5 fermions (4 up, 1 down) with linear attraction and Coulomb repulsion in 3D

In the 3D continuum (ħ = 1), 5 fermions (4 up, 1 down) have H = Σ pᵢ²/2 + Σ (1/(2rᵢⱼ) + rᵢⱼ), with 10 pairs. Bound the lowest energy E at zero total momentum.

Final and intermediate bounds are rounded outwards (lower ones down, upper ones up), with their coefficients rounded in the safe direction. Gaps come from the printed numbers.

1. Hall and Post's identity. At zero total momentum Σ pᵢ² = Σ (pᵢ − pⱼ)²/5, so H is 2/5 of a sum over pairs of h = −∇² + 5/(4r) + 5r/2. Total spin at least 3/2 makes at least 3·5·3/8 + 15/8 = 15/2 of the 10 pairs triplets on average, and those are odd in r. Odd levels lie higher, so that least number is the worst case.

2. A Coulomb envelope. Positive powers of r are convex in 1/r, so they lie above their tangents, and −∇² − g/r ≥ −g²/(2ℓ + 2)² at angular momentum ℓ.
Touching at r = 1.1, h ≥ −∇² + 5.5 − 1.775/r ≥ 5.5 − 1.775²/4 ≥ 4.7123 for even pairs.
Touching at r = 1.6, h ≥ −∇² + 8 − 5.15/r ≥ 8 − 5.15²/16 ≥ 6.3423 for odd pairs.
So E ≥ 4.7123 + 3·6.3423 ≥ 23.739.

3. Local energies. If φu > 0 and Q = r(h − ε)(φu)/φ ≥ 0, then h ≥ ε at that angular momentum, by Barta's inequality. The polynomial u is the series solution of Q = 0, cut off and rounded down.
Even pairs are lowest at ℓ = 0.
ε = 5.0, φ = exp(−1.4r): Q = −ru″ − (2 − 2.8r)u′ + (4.05 − 6.96r + 2.5r²)u.
Then u = 1 + 2.0r gives Q ≥ 0.05 + 6.74r − 11.5r² + 5r³ ≥ 0, as 11.5² ≤ 4·6.74·5.
ε = 5.30, φ = exp(−2r): Q = −ru″ − (2 − 4r)u′ + (5.25 − 9.3r + 2.5r²)u.
Then u = 1 + 2.625r + 2.496r² gives Q ≥ 0.00525r + 11.159r² − 16.651r³ + 6.24r⁴ ≥ 0, as 16.651² ≤ 4·11.159·6.24.
ε = 5.43, φ = exp(−2.4r): Q = −ru″ − (2 − 4.8r)u′ + (6.05 − 11.19r + 2.5r²)u.
Then u = 1 + 3.025r + 3.605r² + 2.089r³ gives Q ≥ 0.00125r + 0.0005r² + 9.9426r³ − 14.364r⁴ + 5.2225r⁵ ≥ 0, as 14.364² ≤ 4·9.9426·5.2225.
Odd pairs are lowest at ℓ = 1.
ε = 6.5, φ = r·exp(−1.7r): Q = −ru″ − (4 − 3.4r)u′ + (8.05 − 9.39r + 2.5r²)u.
Then u = 1 + 2.0r gives Q ≥ 0.05 + 13.5r − 16.3r² + 5r³ ≥ 0, as 16.3² ≤ 4·13.5·5.
ε = 6.81, φ = r·exp(−2.4r): Q = −ru″ − (4 − 4.8r)u′ + (10.85 − 12.57r + 2.5r²)u.
Then u = 1 + 2.71r + 2.98r² + 1.63r³ gives Q ≥ 0.01 + 0.0415r + 0.0363r² + 10.47r³ − 13.04r⁴ + 4.075r⁵ ≥ 0, as 13.04² ≤ 4·10.47·4.075.
ε = 6.90, φ = r·exp(−2.8r): Q = −ru″ − (4 − 5.6r)u′ + (12.45 − 14.74r + 2.5r²)u.
Then u = 1 + 3.112r + 4.143r² + 3.033r³ + 1.265r⁴ gives Q ≥ 0.002 + 0.0016r + 0.01707r² + 0.00743r³ + 9.7363r⁴ − 11.064r⁵ + 3.1625r⁶ ≥ 0, as 11.064² ≤ 4·9.7363·3.1625.
The first polynomials give E ≥ 5.0 + 3·6.5 = 24.5, and the last E ≥ 5.43 + 3·6.90 = 26.13.

4. A trial state. Fill the unit oscillator's orbitals, labelled by Cartesian quanta: (0,0,0) (1,0,0) (0,1,0) (0,0,1) for spin up; (0,0,0) for spin down. The pair distribution follows from the form factors ⟨a|e^(ik·r)|b⟩, quoted without e^(−x/2), where x = k²/2. Each mode contributes the Laguerre polynomial Lₙ(y) on the diagonal, and the squared modulus (m!/n!)y^(n−m)[Lₘ^(n−m)(y)]² between m < n quanta, with y half the square of that component of k. The squared form factors between different orbitals average to x/3 for (0,0,0)(1,0,0), (0,0,0)(0,1,0), (0,0,0)(0,0,1); x²/15 for (1,0,0)(0,1,0), (1,0,0)(0,0,1), (0,1,0)(0,0,1).
Averaged over directions, the square of the diagonal form factors' sum is 25 − 10x + x².
Exchange removes the sum of all squared moduli, 4 + x² (spin up) and 1 (spin down).
Halving the rest, Σ⟨e^(ik·rᵢⱼ)⟩ = (10 − 5x)e^(−x). By Fourier transformation, xʲe^(−x) adds to ⟨rˢ⟩ the Gaussian's value times (−s/2)(1 − s/2)…(j − 1 − s/2).
In Σ⟨1/rᵢⱼ⟩ the powers of x count as 1, 1/2 times √(2/π), which gives (10 − 5/2)·√(2/π) ≤ 5.9842.
In Σ⟨rᵢⱼ⟩ the powers of x count as 1, −1/2 times 2√(2/π), which gives (10 + 5/2)·2√(2/π) ≤ 19.948.
No particle can lose a quantum, so the centre of mass is in its ground state, and the relative motion has the oscillator energy 3 + 6 = 9, half of it kinetic.

5. The upper bound. Stretching that state by t gives ⟨H⟩ ≤ 9/(2t²) + 2.9921/t + 19.948t. At t = 0.83, E ≤ 26.694.

Result: 26.13 ≤ E ≤ 26.694. Relative to the trial state's kinetic energy, (9/2)/0.83² ≈ 6.53, the gaps are 45.3% (Coulomb envelope), 33.6% (first polynomial) and 8.6% (last polynomial). The pair's numerical solution, which guided each ε, would give 26.676 (uncertified).

Second case. 5 fermions (4 up, 1 down) have H = Σ pᵢ²/2 + Σ (1/rᵢⱼ + rᵢⱼ), with 10 pairs.

1. Hall and Post's identity. At zero total momentum Σ pᵢ² = Σ (pᵢ − pⱼ)²/5, so H is 2/5 of a sum over pairs of h = −∇² + 5/(2r) + 5r/2. Total spin at least 3/2 makes at least 3·5·3/8 + 15/8 = 15/2 of the 10 pairs triplets on average, and those are odd in r.

2. A Coulomb envelope.
Touching at r = 1.28, h ≥ −∇² + 6.4 − 1.596/r ≥ 6.4 − 1.596²/4 ≥ 5.7631 for even pairs.
Touching at r = 1.7, h ≥ −∇² + 8.5 − 4.725/r ≥ 8.5 − 4.725²/16 ≥ 7.1046 for odd pairs.
So E ≥ 5.7631 + 3·7.1046 ≥ 27.076.

3. Local energies.
Even pairs are lowest at ℓ = 0.
ε = 6.1, φ = exp(−1.3r): Q = −ru″ − (2 − 2.6r)u′ + (5.1 − 7.79r + 2.5r²)u.
Then u = 1 + 2.55r gives Q ≥ 11.84r − 17.37r² + 6.375r³ ≥ 0, as 17.37² ≤ 4·11.84·6.375.
ε = 6.3, φ = exp(−1.7r): Q = −ru″ − (2 − 3.4r)u′ + (5.9 − 9.19r + 2.5r²)u.
Then u = 1 + 2.95r + 3.04r² gives Q ≥ 0.005r + 13.99r² − 20.57r³ + 7.6r⁴ ≥ 0, as 20.57² ≤ 4·13.99·7.6.
ε = 6.44, φ = exp(−2.2r): Q = −ru″ − (2 − 4.4r)u′ + (6.9 − 11.28r + 2.5r²)u.
Then u = 1 + 3.45r + 4.61r² + 2.99r³ gives Q ≥ 0.045r + 0.081r² + 16.72r³ − 22.21r⁴ + 7.475r⁵ ≥ 0, as 22.21² ≤ 4·16.72·7.475.
Odd pairs are lowest at ℓ = 1.
ε = 7.2, φ = r·exp(−1.5r): Q = −ru″ − (4 − 3r)u′ + (8.5 − 9.45r + 2.5r²)u.
Then u = 1 + 2.1r gives Q ≥ 0.1 + 14.7r − 17.4r² + 5.25r³ ≥ 0, as 17.4² ≤ 4·14.7·5.25.
ε = 7.4, φ = r·exp(−2r): Q = −ru″ − (4 − 4r)u′ + (10.5 − 11.4r + 2.5r²)u.
Then u = 1 + 2.6r + 2.6r² gives Q ≥ 0.1 + 0.3r + 20.9r² − 23.2r³ + 6.5r⁴ ≥ 0, as 23.2² ≤ 4·20.9·6.5.
ε = 7.57, φ = r·exp(−2.4r): Q = −ru″ − (4 − 4.8r)u′ + (12.1 − 13.33r + 2.5r²)u.
Then u = 1 + 3.02r + 3.77r² + 2.44r³ gives Q ≥ 0.02 + 0.008r + 0.1324r² + 21.95r³ − 23.11r⁴ + 6.1r⁵ ≥ 0, as 23.11² ≤ 4·21.95·6.1.
The first polynomials give E ≥ 6.1 + 3·7.2 = 27.7, and the last E ≥ 6.44 + 3·7.57 = 29.15.

4. A trial state. As in the last case.

5. The upper bound. Stretching that state by t gives ⟨H⟩ ≤ 9/(2t²) + 5.9842/t + 19.948t. At t = 0.9, E ≤ 30.158.

Result: 29.15 ≤ E ≤ 30.158. Relative to the trial state's kinetic energy, (9/2)/0.9² ≈ 5.56, the gaps are 55.4% (Coulomb envelope), 44.2% (first polynomial) and 18.1% (last polynomial). The pair's numerical solution would give 30.085 (uncertified).